The equation of state of the mass-imbalanced Hubbard model on the diamond chain

Spin-½ electrons move on an infinite one-dimensional lattice with sites A, B and C in each cell. Each cell's bonds, with the far end's cell offset in brackets, are A–B, A–C, B–A(1), C–A(1). Coordination numbers are 4 for A, and 2 for B and C.

  H = Σ_bonds [−t↑ T↑_ij − t↓ T↓_ij] + Σ_sites U d_i,

with T↑_ij = c†_i↑ c_j↑ + h.c., T↓_ij = c†_i↓ c_j↓ + h.c., n_i = n_i↑ + n_i↓ and d_i = n_i↑ n_i↓. Here t↑ = 1, t↓ = 0.2 and U = 1. Let e(n) be the ground-state energy per site at n electrons per site. What do bounds on it prove about the chemical potential, the charge gap at n = 1/3 and phase separation?

Bounds are rounded outwards (lower ones down, upper ones up), the lines' intercepts down and trial values Φ up. Percentages come from the printed numbers.

Lower bounds come from Anderson's argument. In a symmetry-averaged state equivalent terms have equal means, so one cell of H − μ Σ n_i has the same mean as any cluster operator h with the same total coefficient for each type of term. That mean is at least the lowest level of h over all particle numbers. The equivalent sites are B ~ C. The coefficients are optimized on the sites A0 B0 C0 A1, and then on A0 B0 C0 A1 B1 C1 A2 B2, in 10 s a point. Sites are named by position, so B1 is site B of cell 1. Upper bounds are from matrix-product states of bond dimension up to 56. The gap between the two is given relative to the energy that the upper bound gains over uncorrelated sites, filled at random so as to minimize just the on-site terms.

At n = 1/3, with sites numbered from 1 as listed, the coefficients on four sites, at μ = −0.36, round to
  h = −0.8(T↓_12 + T↓_13 + T↓_24 + T↓_34)/4 − 4(T↑_12 + T↑_13 + T↑_24 + T↑_34)/4 + (d_1 + d_4)/2 + 2(d_2 + d_3)/2 + 0.36(n_1 + n_4)/2 + 0.72(n_2 + n_3)/2.
With 0, 1, 2, … electrons the lowest levels are about 0.00, −1.732, −1.730, −1.42, −0.94, −0.31, 0.75, 2.11, 5.16. The proved minimum gives e ≥ [−1.7321 − 0.36]/3 ≥ −0.698.

The table's other lower bounds, including all those on 8 sites, come from separate certificates that are not shown. Unless stated otherwise, what follows uses the better lower bound in each row. Each certificate holds at every density, as a line of slope μ below e(n).
n | lower bound, 4 sites | lower bound, 8 sites | upper bound | uncorrelated sites | gap | the better bound's line
1/6 | −0.472 | −0.441 | −0.424 | 0 | 4.0% | −0.102 − 2.037n
1/3 | −0.698 | −0.632 | −0.600 | 0 | 5.3% | −0.53 − 0.308n
1/2 | −0.750 | −0.672 | −0.619 | 0 | 8.6% | −0.623 − 0.099n
2/3 | −0.720 | −0.663 | −0.628 | 0 | 5.6% | −0.769 + 0.159n
5/6 | −0.689 | −0.633 | −0.595 | 0 | 6.4% | −0.788 + 0.186n
1 | −0.645 | −0.577 | −0.545 | 0 | 5.9% | −1.077 + 0.5n
7/6 | −0.522 | −0.467 | −0.422 | 0.167 | 7.6% | −1.417 + 0.814n
Exactly, e(0) = 0 and e(2) = 1.

Since e is convex, its slopes on either side of n lie between those of any chords to a lower and a higher density. The best chords give:
  n = 1/6: μ ≥ (−0.441 − 0)/(1/6) ≥ −2.65 and μ ≤ (−0.600 + 0.441)/(1/6) ≤ −0.95
  n = 1/3: μ ≥ (−0.632 + 0.424)/(1/6) ≥ −1.25 and μ ≤ (−0.628 + 0.632)/(1/3) ≤ 0.02
  n = 1/2: μ ≥ (−0.672 + 0.600)/(1/6) ≥ −0.44 and μ ≤ (−0.595 + 0.672)/(1/3) ≤ 0.24
  n = 2/3: μ ≥ (−0.663 + 0.600)/(1/3) ≥ −0.19 and μ ≤ (−0.545 + 0.663)/(1/3) ≤ 0.36
  n = 5/6: μ ≥ (−0.633 + 0.628)/(1/6) ≥ −0.03 and μ ≤ (−0.545 + 0.633)/(1/6) ≤ 0.53
  n = 1: μ ≥ (−0.577 + 0.628)/(1/3) ≥ 0.15 and μ ≤ (−0.422 + 0.577)/(1/6) ≤ 0.93
  n = 7/6: μ ≥ (−0.467 + 0.545)/(1/6) ≥ 0.46 and μ ≤ (1 + 0.467)/(5/6) ≤ 1.77
The charge gap at n = 1/3, the jump of the slope, is at most 0.02 + 1.25 = 1.27. Chords cannot show that it is positive.

If two densities coexist, e is linear between them. That rules out these pairs, and any that enclose them:
  0 and 1/3: mixed with weights 1/2 and 1/2, they have energy at least −0.316, but e(1/6) ≤ −0.424;
  1/6 and 1/2: mixed with weights 1/2 and 1/2, they have energy at least −0.557, but e(1/3) ≤ −0.600;
  1/3 and 1: mixed with weights 1/2 and 1/2, they have energy at least −0.605, but e(2/3) ≤ −0.628;
  2/3 and 7/6: mixed with weights 1/3 and 2/3, they have energy at least −0.533, but e(1) ≤ −0.545;
  1 and 2: mixed with weights 5/6 and 1/6, they have energy at least −0.315, but e(7/6) ≤ −0.422.

At a given μ the density minimizes e − μn. A line a + sn and a trial value Φ of e − μn then require a + (s − μ)n ≤ Φ.
  At μ = −1.5 the state with n = 1/6 reaches −0.174, so n ≥ (−0.174 + 0.102)/(−2.037 + 1.5) ≥ 0.13 and n ≤ (−0.174 + 0.530)/(−0.308 + 1.5) ≤ 0.30.
  At μ = −0.9 the state with n = 1/3 reaches −0.300, so n ≥ (−0.300 + 0.102)/(−2.037 + 0.9) ≥ 0.17 and n ≤ (−0.300 + 0.530)/(−0.308 + 0.9) ≤ 0.39.
  At μ = −0.3 the state with n = 1/3 reaches −0.500, so n ≥ (−0.500 + 0.102)/(−2.037 + 0.3) ≥ 0.22 and n ≤ (−0.500 + 0.769)/(0.159 + 0.3) ≤ 0.59.
  At μ = 0.2 the state with n = 5/6 reaches −0.761, so n ≥ (−0.761 + 0.623)/(−0.099 − 0.2) ≥ 0.46 and n ≤ (−0.761 + 1.077)/(0.5 − 0.2) ≤ 1.06.